Temple's bound as a function of the coupling for a particle on the 3-sphere

(a) A particle on the unit 3-sphere has H = −∇² + V with V = gP and P = −cos θ − 2 cos³θ (ħ²/2m = 1), where θ is the angle from a pole. E₀ is its lowest energy. Enclose E₀ by explicit functions of a small g ≥ 0.
(b) As in (a), with P = −cos θ − 4 cos³θ.

Bounds are rounded outwards (lower ones down, upper ones up). Percentage gaps come from the rounded numbers as printed.

(a) The ground state has no node, so work among functions of θ alone. Here ∇²ψ = ψ″ + 2ψ′ cot θ, with weight sin²θ. Put c = cos θ ∈ [−1, 1].

At g = 0, φ = 1 has energy 0 and the next level is 3. As
  P + 3 = −2c³ − c + 3 = (1 − c)[2(c + 1/2)² + 5/2] ≥ 0
the next level stays at or above 3 − 3g. Averaging over the normalized measure, ⟨cⁿ⁺²⟩/⟨cⁿ⟩ = (n + 1)/(n + 4) and odd moments vanish, so ⟨c²⟩ = 1/4, ⟨c⁴⟩ = 1/8, ⟨c⁶⟩ = 5/64, ⟨c⁸⟩ = 7/128, ⟨c¹⁰⟩ = 21/512 and ⟨c¹²⟩ = 33/1024. Then
  ⟨P⟩ = ⟨−2c³ − c⟩ = 0
  ⟨P²⟩ = ⟨4c⁶ + 4c⁴ + c²⟩ = 5/16 + 1/2 + 1/4 = 17/16
so for g < 1, Temple's inequality puts E₀ between η = 0 and η − (17/16)g²/(3 − 3g).

The state ψ = (1 + gh)φ with h = 2c³/15 + 3c/5 has ⟨h⟩ = 0 and cancels the first order, leaving (H − η)ψ = g²Rφ with R = Ph = −4c⁶/15 − 4c⁴/3 − 3c²/5. Here
  ⟨h²⟩ = ⟨4c⁶/225 + 4c⁴/25 + 9c²/25⟩ = 1/720 + 1/50 + 9/100 = 401/3600
  ⟨R⟩ = ⟨−4c⁶/15 − 4c⁴/3 − 3c²/5⟩ = −1/48 − 1/6 − 3/20 = −27/80
  ⟨hR⟩ = ⟨−8c⁹/225 − 76c⁷/225 − 22c⁵/25 − 9c³/25⟩ = 0
  ⟨R²⟩ = ⟨16c¹²/225 + 32c¹⁰/45 + 472c⁸/225 + 8c⁶/5 + 9c⁴/25⟩ = 11/4800 + 7/240 + 413/3600 + 1/8 + 9/200 = 4553/14400
So the squared norm is N = 1 + 401g²/3600, and the form of H − η is q = −27g²/80. With Δ = 3 − 3g, Temple's inequality reads (Δq − g⁴⟨R²⟩)/(ΔN − q) ≤ E₀ − η ≤ q/N while ΔN > q, that is
  (−81g²/80 + 81g³/80 − 4553g⁴/14400)/(3 − 3g + 403g²/600 − 401g³/1200) ≤ E₀ − η ≤ (−27g²/80)/(1 + 401g²/3600)
Both sides start with the second-order term −27g²/80.

At three couplings, the last bounds on E₀ and their gap as a share of the second-order term are
g | lower | upper | numerical (uncertified) | size of that term | gap
1/10 | −0.0033788 | −0.0033712 | −0.0033737 | 0.00338 | 0.22%
1/4 | −0.02130 | −0.02094 | −0.02104 | 0.0211 | 1.7%
1/2 | −0.0900 | −0.0820 | −0.0836 | 0.0844 | 9.5%

(b) At g = 0, φ = 1 has energy 0 and the next level is 3. As
  P + 5 = −4c³ − c + 5 = (1 − c)[4(c + 1/2)² + 4] ≥ 0
the next level stays at or above 3 − 5g. Averaging over the normalized measure, ⟨cⁿ⁺²⟩/⟨cⁿ⟩ = (n + 1)/(n + 4) and odd moments vanish, so ⟨c²⟩ = 1/4, ⟨c⁴⟩ = 1/8, ⟨c⁶⟩ = 5/64, ⟨c⁸⟩ = 7/128, ⟨c¹⁰⟩ = 21/512 and ⟨c¹²⟩ = 33/1024. Then
  ⟨P⟩ = ⟨−4c³ − c⟩ = 0
  ⟨P²⟩ = ⟨16c⁶ + 8c⁴ + c²⟩ = 5/4 + 1 + 1/4 = 5/2
so for g < 3/5, Temple's inequality puts E₀ between η = 0 and η − (5/2)g²/(3 − 5g).

The state ψ = (1 + gh)φ with h = 4c³/15 + 13c/15 has ⟨h⟩ = 0 and cancels the first order, leaving (H − η)ψ = g²Rφ with R = Ph = −16c⁶/15 − 56c⁴/15 − 13c²/15. Here
  ⟨h²⟩ = ⟨16c⁶/225 + 104c⁴/225 + 169c²/225⟩ = 1/180 + 13/225 + 169/900 = 113/450
  ⟨R⟩ = ⟨−16c⁶/15 − 56c⁴/15 − 13c²/15⟩ = −1/12 − 7/15 − 13/60 = −23/30
  ⟨hR⟩ = ⟨−64c⁹/225 − 48c⁷/25 − 52c⁵/15 − 169c³/225⟩ = 0
  ⟨R²⟩ = ⟨256c¹²/225 + 1792c¹⁰/225 + 1184c⁸/75 + 1456c⁶/225 + 169c⁴/225⟩ = 11/300 + 49/150 + 259/300 + 91/180 + 169/1800 = 3287/1800
So the squared norm is N = 1 + 113g²/450, and the form of H − η is q = −23g²/30. With Δ = 3 − 5g, Temple's inequality reads (Δq − g⁴⟨R²⟩)/(ΔN − q) ≤ E₀ − η ≤ q/N while ΔN > q, that is
  (−23g²/10 + 23g³/6 − 3287g⁴/1800)/(3 − 5g + 38g²/25 − 113g³/90) ≤ E₀ − η ≤ (−23g²/30)/(1 + 113g²/450)
Both sides start with the second-order term −23g²/30.

At three couplings, the last bounds on E₀ and their gap as a share of the second-order term are
g | lower | upper | numerical (uncertified) | size of that term | gap
1/17 | −0.0026560 | −0.0026505 | −0.0026523 | 0.00265 | 0.21%
1/7 | −0.015790 | −0.015566 | −0.015627 | 0.0156 | 1.4%
1/3 | −0.0936 | −0.0828 | −0.0846 | 0.0852 | 13%